Three spinless fermions in a triple well, in one dimension

Three spinless fermions (ħ = m = 1) move in the continuum on the whole line, in the potential v(x) = −4 exp(−(x + 2.5)²) − 4 exp(−(x − 0.5)²) − 4 exp(−(x − 2.5)²). They have the softened dipolar repulsion w(r) = 0.5/(r² + 1)^(3/2). E is the lowest level, and E′ the second level.

Bounds, including those on v and orbital energies, are rounded outwards (lower ones down, upper ones up). Gaps come from the printed numbers.

Cutting the line at ±8 with Neumann conditions can only lower E, and v ≥ −0.001 outside. With one, two or three particles out there, their repulsion dropped and the rest bounded as below, the energy is at least −6.072 − 0.001 = −6.073, −3.296 − 2 × 0.001 = −3.298 or −3 × 0.001 = −0.003. So a lower bound for |x| < 8 holds on the whole line, up to −6.073.

Inside the cuts, orbitals 1 to 5 have energies of at least −3.2951, −2.7911, −2.7074, −1.3273, −0.8174. Dropping w gives E ≥ −3.2951 − 2.7911 − 2.7074 = −8.7936.

A preliminary trial state gives E ≤ −8.68. Bazley's inequality w ≥ P[P(w + c)⁻¹P]⁻¹P − c holds for any projection P and shift c > 0. If P keeps the orbital products with energy under the cutoff −8.68 + 3c, all others stay at or above −8.68, and a finite matrix gives the bound. Projected singly, the pairs in the orbitals (1,2,3), even or odd under exchange, would trade means for harmonic means:
pair | number | ⟨w⟩ | 1/⟨1/(w + 0.3)⟩ − 0.3
(1,2) odd | 1 | 0.027 − 0.010 ≈ 0.017 | 0.015
(1,3) odd | 1 | 0.187 − 0.107 ≈ 0.080 | 0.067
(2,3) odd | 1 | 0.055 − 0.041 ≈ 0.014 | 0.013
First order is about −8.7936 + 0.017 + 0.080 + 0.014 ≈ −8.683. The cutoff −7.78 keeps one state and gives −8.696. The best trial state's main configurations in the first eight orbitals have these uncertified weights.
orbitals | energy | in that matrix's lowest state | in the best trial state
(1,2,3) | −3.2951 − 2.7911 − 2.7074 = −8.7936 | 1.0000 | 0.9991
(2,3,4) | −2.7911 − 2.7074 − 1.3273 = −6.8258 | left out | 0.0006
all others | – | under 0.0005 | 0.0003

Rayleigh–Ritz with walls at ±8 gives upper bounds, and gaps are relative to w's effect, 0.109.
c | cutoff | Neumann states | lower | upper | gap | time
0.3 | −7.78 | 1 | −8.696 | −8.682 | 13% | 20 ms
0.7 | −6.58 | 6 | −8.6873 | −8.6837 | 3.3% | 20 ms
1 | −5.68 | 15 | −8.6860 | −8.6839 | 1.9% | 30 ms
2 | −2.68 | 95 | −8.68470 | −8.68430 | 0.37% | 50 ms
3 | 0.32 | 301 | −8.684481 | −8.684380 | 0.093% | 70 ms
5 | 6.32 | 1051 | −8.684418 | −8.684402 | 0.015% | 0.50 s
So −8.684418 ≤ E ≤ −8.684402. Removing particles in turn leaves two particles in [−6.07184, −6.07183], costing 2.612562 to 2.612588, then one particle in [−3.29502, −3.29501], costing 2.77681 to 2.77683.

The same method encloses the other states.
state | bound without w (inside the cuts) | main orbitals and weight | lower | upper | minus E
second level | −7.4135 | (1,2,4), 97% | −7.258866 | −7.258825 | [1.425536, 1.425593]
third level | −7.3298 | (1,3,4), 95% | −7.040204 | −7.040113 | [1.644198, 1.644305]

Other repulsions give:
w | E | E′ − E
0.05/(r² + 1)^(3/2) | [−8.78232, −8.78231] | [1.38538, 1.38541]
0.125/(r² + 1)^(3/2) | [−8.76577, −8.76575] | [1.39279, 1.39284]
0.25/(r² + 1)^(3/2) | [−8.73840, −8.73836] | [1.40426, 1.40438]
0.75/(r² + 1)^(3/2) | [−8.63160, −8.63140] | [1.44486, 1.44555]